A strict-correlation bound on the ground state of two electrons hopping on 6 sites of a face-centred cubic lattice

A finite lattice model has two spin-polarized electrons, at most one per site. With coordinates in units of 1/√2, the sites are A (0,1,0), B (1,1,1), C (0,2,1), D (1,0,2), E (0,1,2), F (2,1,2). The Coulomb pair energy 60/r is rounded to w = 60, 42, 35, 30 at squared distances r² = 1, 2, 3, 4. A uniform field, adding 18 per unit of the first coordinate, gives the rounded site energies v = A 0, B 18, C 0, D 18, E 0, F 36. With n_i counting the particles on site i, the Hamiltonian is Ĥ = T + Σ v_i n_i + W, where W is the total repulsion and T hops with amplitude −t = −20 along the bonds AB, AC, BC, BD, BE, BF, CE, DE, DF. E₀ is its lowest eigenvalue.

Bounds are rounded outwards (lower ones down, upper ones up). Gaps come from the printed numbers.

The pair energies are
   B  C  D  E  F
A 60 60 35 42 30
B    60 60 60 60
C       35 60 35
D          60 60
E             42

Upper bounds. Without hopping, the best configuration (list of occupied sites) is AE, with repulsion 42 and site energy 0, so E₀ ≤ 42. A trial vector from diagonalizing 15 states gives E₀ ≤ −19.17, with ⟨n⟩ = A 0.54, B 0.20, C 0.38, D 0.44, E 0.29, F 0.15. Gaps are relative to the 61.17 that hopping gains.

Lower bounds. For any potential u, Ĥ = (T + Σ (v_i + u_i) n_i) + (W − Σ u_i n_i). The first part describes free fermions, and is at least the sum of its lowest filled levels, which are rounded down here. The second is classical, and is at least its minimum over the 15 configurations.
1. Take u = 0. The filled levels sum to −54.84 − 9.87 = −64.71. The classical minimum is 30, at AF. So E₀ ≥ −34.71 (gap 25%).
2. Take u = −v, which leaves bare hopping. The filled levels sum to −64.46 − 20.00 = −84.46. The classical minimum is 42 + 0 = 42, at AE. So E₀ ≥ −42.46 (gap 38%).
3. Take the mean field of the trial occupations, Σ_{j≠i} w_ij ⟨n_j⟩, rounded and shifted: u = (0, 41, 15, 4, 23, 13). The filled levels sum to −36.81 − 3.21 = −40.02. The classical minimum is 60 − 64 = −4, at BE. So E₀ ≥ −44.02 (gap 41%).
4. Maximize over u, which is Kohn–Sham theory with the strictly correlated functional, and round: u = (12, 30, 12, 5, 12, 0). The filled levels sum to −40.11 − 0.69 = −40.80. The classical minimum is 60 − 42 = 18, at AB (tied with AD, AE, AF, BC, BE and CD). So E₀ ≥ −22.80 (gap 5.9%).

Before u is rounded, mixtures of the free ground states and of the classical minima share one density, A 0.48, B 0.20, C 0.43, D 0.43, E 0.32, F 0.15 (uncertified; rounding makes them total 2.01). The determinant of the filled levels is itself a trial state, with energy at most −18.5. The gap of 3.63 has two sources: the trial vector lies 0.58 above step 4's sum of levels and 3.05 above its classical minimum. Eight of the vector's likeliest configurations are
configuration | repulsion W | Σu | W − Σu above its minimum | probability
AD | 35 | 17 | 0 | 0.198
CD | 35 | 17 | 0 | 0.179
AE | 42 | 24 | 0 | 0.171
AB | 60 | 42 | 0 | 0.090
CE | 60 | 24 | 18 | 0.085
AF | 30 | 12 | 0 | 0.067
CF | 35 | 12 | 5 | 0.058
BD | 60 | 35 | 7 | 0.045

Changing the hopping, with u optimized anew and each gap relative to that hopping's gain:
t | E₀ ≥, with u = 0 | E₀ ≥, best u | E₀ ≤ | gap
1 | 28.3 | 41.462 | 41.732 | 101%
3 | 24.1 | 37.74 | 39.48 | 69%
10 | 2.9 | 15.48 | 19.17 | 16%
20 | −34.8 | −22.80 | −19.17 | 5.9%
30 | −75.1 | −63.55 | −59.77 | 3.7%
100 | −368.1 | −356.96 | −352.67 | 1.1%